Three-index conditions on a few orbitals: triplet FeH₂, (10e, 8o)

The model geometry, chosen for the triplet, is C2v, with these bond lengths in Å: each Fe–H 1.53. Angle: H1–Fe–H2 110°. H is the Coulomb Hamiltonian of 10 electrons in the 8 natural orbitals of a ³B₂ CASSCF/cc-pVDZ solution, with 9 inner orbitals (5 a₁, 2 b₁, 2 b₂) kept full. This finite model is defined by its integrals in double precision, and its lower bounds say nothing about the continuum.

Orbitals (C2v labels; main atomic weights):
1 (a₁): nonbonding; Fe 3d 72%, H 1s 18%
2 (a₁): σ(Fe–H); H 1s 51%, Fe 3d 24%
3 (a₁): Fe 3d
4 (b₂): σ(Fe–H); H 1s 66%, Fe 3d 32%
5 (b₁), 6 (a₂): Fe 3d
7 (b₂): σ*(Fe–H); Fe 3d 66%, H 1s 32%
8 (a₁): σ*(Fe–H); Fe 4s 54%, H 1s 19%, non-valence 21%

The determinant Φ with occupations |22221100⟩ and unpaired spins up lies at −1263.4174 hartree. E is H's lowest triplet eigenvalue, in millihartree (mEh) from there, and −E will be called the correlation energy. On which orbitals must T1 and T2′ be imposed to mend the DQG lower bound?

Energy bounds are rounded outwards (lower ones down, upper ones up). The gaps and percentages that follow come from the printed numbers.

⟨H⟩ is linear in the one- and two-electron density matrices (the moments), so its minimum under conditions that every state obeys is a lower bound, here certified in interval arithmetic. The minimizing moments are called the optimum. With annihilators a, occupations n = a†a and their total N, ⟨B†B⟩ ≥ 0 for any linear combination B of monomials aa (D), a†a† (Q) or a†a (G). For aaa (T1) or a†aa (T2), the three-electron terms cancel in ⟨B†B + BB†⟩ ≥ 0. T2′ is ⟨B†B + CC†⟩ ≥ 0, where C is of type a†aa and B adds single annihilators to it. With S_z = S = 1, the sum rules are ⟨X(N↑ − 6)⟩ = ⟨X(N↓ − 4)⟩ = ⟨XS₊⟩ = 0 for X = 1 or a†a.

Full CI (378 ³B₂ functions) gives a state Ψ with the leading weights |22221100⟩ 0.897, |22111111⟩ 0.030, |22211110⟩ 0.020, |22201120⟩ 0.018, |22021102⟩ 0.0057, |22121101⟩ 0.0039 and occupations 1.993, 1.990, 1.936, 1.897, 1.005, 0.997, 0.120, 0.064. Ψ proves E ≤ −82.554 and is numerically exact, so a lower bound's gap to that is its own slack. DQG gives E ≥ −95.47 in 0.4 s, a gap of 12.916 mEh, or 16% of the correlation energy.

Restricted to k orbitals, T1 and T2′ are matrices with one row for each operator, or C(2k,3) + 2k C(2k,2) + 2k rows. The DQG optimum, with (uncertified) occupations 1.977, 1.977, 1.898, 1.882, 1.012, 1.019, 0.159, 0.075, violates them by over 10⁻⁵ on 2 of the 28 pairs, 28 of the 56 triples and 65 of the 70 quadruples of orbitals. An eigenvalue is the least value of a condition's mean square over B with coefficients of norm 1. Each line below adds the conditions on one of the most violated sets to DQG, or on all sets of a size at once, as separate matrices.
orbitals | rows | lowest eigenvalue | E ≥ | DQG gap closed
{3,8} | 32 | −0.0032 | −95.37 | 0.8%
{3,6} | 32 | −0.00056 | −95.47 | 0%
{3,6,8} | 116 | −0.014 | −95.02 | 3.5%
{3,7,8} | 116 | −0.0062 | −95.22 | 1.9%
{3,4,8} | 116 | −0.0059 | −95.12 | 2.7%
{3,6,7,8} | 288 | −0.016 | −94.75 | 5.6%
{1,3,6,8} | 288 | −0.015 | −94.87 | 4.6%
{2,3,6,8} | 288 | −0.015 | −94.61 | 6.7%
{3,4,6,8} | 288 | −0.015 | −94.77 | 5.4%
all pairs | 896 | – | −95.37 | 0.8%
all triples | 6496 | – | −94.53 | 7.3%

Now grow the best of those quadruples, 2 [σ(Fe–H)], 3, 6 [Fe 3d] and 8 [σ*(Fe–H)], by adding each time the orbital that exposes the lowest eigenvalue. The DQG optimum violates T1 on the set. Take B₁ = a₈↓a₈↑a₆↓ and B₂ = a₆↓a₃↓a₃↑ (braces are anticommutators).
rounded mean of | Ψ | DQG
{B₁†, B₁} = n₆↓n₈↑n₈↓ + (1−n₆↓)(1−n₈↑)(1−n₈↓) = 1 − n₆↓ − n₈↑ − n₈↓ + n₆↓n₈↑ + n₆↓n₈↓ + n₈↑n₈↓ | 0.942 | 0.943
{B₂†, B₂} = n₃↑n₃↓n₆↓ + (1−n₃↑)(1−n₃↓)(1−n₆↓) | 0.017 | 0.000
{B₁†, B₂} = [n₆↓ + (1−n₆↓)]a†₈↑a†₈↓a₃↓a₃↑ = a†₈↑a†₈↓a₃↓a₃↑ | −0.080 | −0.106
In the last column B₂ has a mean square of about zero, which by Cauchy–Schwarz leaves no room for such a cross term. For B = B₁ + 6B₂, ⟨B†B + BB†⟩ = 0.943 + 36×0.000 − 12×0.106 = −0.329, against 0.594 in Ψ.
The DQG optimum violates T2′ on the set. Take B₁ = a†₃↑a₈↓a₆↓ and B₂ = a†₈↑a₆↓a₃↓.
rounded mean of | Ψ | DQG
{B₁†, B₁} = (1−n₃↑)n₆↓n₈↓ + n₃↑(1−n₆↓)(1−n₈↓) = n₃↑ − n₃↑n₆↓ − n₃↑n₈↓ + n₆↓n₈↓ | 0.9432 | 0.9390
{B₂†, B₂} = n₃↓n₆↓(1−n₈↑) + (1−n₃↓)(1−n₆↓)n₈↑ | 0.0158 | 0.0093
{B₁†, B₂} = [n₆↓ + (1−n₆↓)]a†₈↑a†₈↓a₃↓a₃↑ = a†₈↑a†₈↓a₃↓a₃↑ | −0.0800 | −0.1056
In the last column the cross term's size exceeds the Cauchy–Schwarz limit √(0.9390×0.0093) = 0.0934. For B = B₁ + 7B₂, ⟨B†B + BB†⟩ = 0.9390 + 49×0.0093 − 14×0.1056 = −0.0837, against 0.5974 in Ψ. With 288 rows on {2,3,6,8} (0.5 s), E ≥ −94.61: 6.7% of the DQG gap is closed.

Adding orbital 1, 4, 5 or 7 would expose an eigenvalue of −0.0064, −0.0051, −0.0042 or −0.0047, so 1 [nonbonding] is next. The previous optimum violates T1 on the enlarged set. Take B₁ = a₈↓a₃↓a₁↓ and B₂ = a₈↓a₃↓a₂↓.
rounded mean of | Ψ | optimum
{B₁†, B₁} = n₁↓n₃↓n₈↓ + (1−n₁↓)(1−n₃↓)(1−n₈↓) = 1 − n₁↓ − n₃↓ − n₈↓ + n₁↓n₃↓ + n₁↓n₈↓ + n₃↓n₈↓ | 0.0062 | 0.0057
{B₂†, B₂} = n₂↓n₃↓n₈↓ + (1−n₂↓)(1−n₃↓)(1−n₈↓) | 0.0056 | 0.0010
{B₁†, B₂} = [n₃↓n₈↓ − (1−n₃↓)(1−n₈↓)]a†₁↓a₂↓ = −(1 − n₃↓ − n₈↓)a†₁↓a₂↓ | 0.0008 | 0.0062
In the last column the cross term's size exceeds the Cauchy–Schwarz limit √(0.0057×0.0010) = 0.0024. For B = B₁ − B₂, ⟨B†B + BB†⟩ = 0.0057 + 0.0010 − 2×0.0062 = −0.0057, against 0.0102 in Ψ.
The previous optimum violates T2′ on the enlarged set. Take B₁ = a†₆↓a₃↓a₁↓ and B₂ = a†₆↑a₈↑a₁↓.
rounded mean of | Ψ | optimum
{B₁†, B₁} = n₁↓n₃↓(1−n₆↓) + (1−n₁↓)(1−n₃↓)n₆↓ = n₆↓ + n₁↓n₃↓ − n₁↓n₆↓ − n₃↓n₆↓ | 0.9529 | 0.9284
{B₂†, B₂} = n₁↓(1−n₆↑)n₈↑ + (1−n₁↓)n₆↑(1−n₈↑) | 0.0035 | 0.0005
{B₁†, B₂} = [n₁↓ + (1−n₁↓)]a†₃↓a†₆↑a₈↑a₆↓ = a†₃↓a†₆↑a₈↑a₆↓ | 0.0285 | 0.0337
In the last column the cross term's size exceeds the Cauchy–Schwarz limit √(0.9284×0.0005) = 0.0215. For B = B₁ − 19B₂, ⟨B†B + BB†⟩ = 0.9284 + 361×0.0005 − 38×0.0337 = −0.1717, against 1.1334 in Ψ. With 580 rows on {1,2,3,6,8} (0.9 s), E ≥ −93.78: 13% of the DQG gap is closed.

Adding orbital 4, 5 or 7 would expose an eigenvalue of −0.0056, −0.0030 or −0.0063, so 7 [σ*(Fe–H)] is next. The previous optimum violates T1 on the enlarged set. For B = a₇↓a₆↓a₁↓, {B†, B} = n₁↓n₆↓n₇↓ + (1−n₁↓)(1−n₆↓)(1−n₇↓) = 1 − n₁↓ − n₆↓ − n₇↓ + n₁↓n₆↓ + n₁↓n₇↓ + n₆↓n₇↓ has the mean 0.002 in Ψ, but −0.002 in that optimum.
The previous optimum violates T2′ on the enlarged set. Take B₁ = a†₆↑a₇↓a₂↓ and B₂ = a†₆↑a₇↓a₁↓.
rounded mean of | Ψ | optimum
{B₁†, B₁} = n₂↓(1−n₆↑)n₇↓ + (1−n₂↓)n₆↑(1−n₇↓) = n₆↑ − n₂↓n₆↑ + n₂↓n₇↓ − n₆↑n₇↓ | 0.0013 | 0.0018
{B₂†, B₂} = n₁↓(1−n₆↑)n₇↓ + (1−n₁↓)n₆↑(1−n₇↓) | 0.0011 | 0.0001
{B₁†, B₂} = [(1−n₆↑)n₇↓ − n₆↑(1−n₇↓)]a†₂↓a₁↓ = −(n₆↑ − n₇↓)a†₂↓a₁↓ | −0.0004 | −0.0040
In the last column the cross term's size exceeds the Cauchy–Schwarz limit √(0.0018×0.0001) = 0.0004. For B = B₁ + B₂, ⟨B†B + BB†⟩ = 0.0018 + 0.0001 − 2×0.0040 = −0.0061, against 0.0016 in Ψ. With 1,024 rows on {1,2,3,6,7,8} (1.2 s), E ≥ −93.10: 18% of the DQG gap is closed.

Adding orbital 4 or 5 would expose an eigenvalue of −0.017 or −0.0066, so 4 [σ(Fe–H)] is next. With 1,652 rows on {1,2,3,4,6,7,8} (2.9 s), E ≥ −85.58: 77% of the DQG gap is closed.

Orbital 5 [Fe 3d] comes last. With 2,496 rows on {1,2,3,4,5,6,7,8} (6.5 s), E ≥ −83.035: 96% of the DQG gap is closed, and 0.481 mEh (0.58% of the correlation energy) is left.

Leaving one orbital out loses part of the full gain, from DQG to T1 and T2′ on all orbitals:
orbital | occupation in Ψ | E ≥ | share of the full gain lost
1 [nonbonding] | 1.993 | −88.02 | 40%
2 [σ(Fe–H)] | 1.990 | −88.36 | 43%
3 [Fe 3d] | 1.936 | −92.39 | 75%
4 [σ(Fe–H)] | 1.897 | −91.79 | 70%
5 [Fe 3d] | 1.005 | −85.58 | 20%
6 [Fe 3d] | 0.997 | −85.70 | 21%
7 [σ*(Fe–H)] | 0.120 | −91.79 | 70%
8 [σ*(Fe–H)] | 0.064 | −91.73 | 70%

So 7 of the 8 orbitals, with 66% of the rows, bring 80% of what all 8 gain.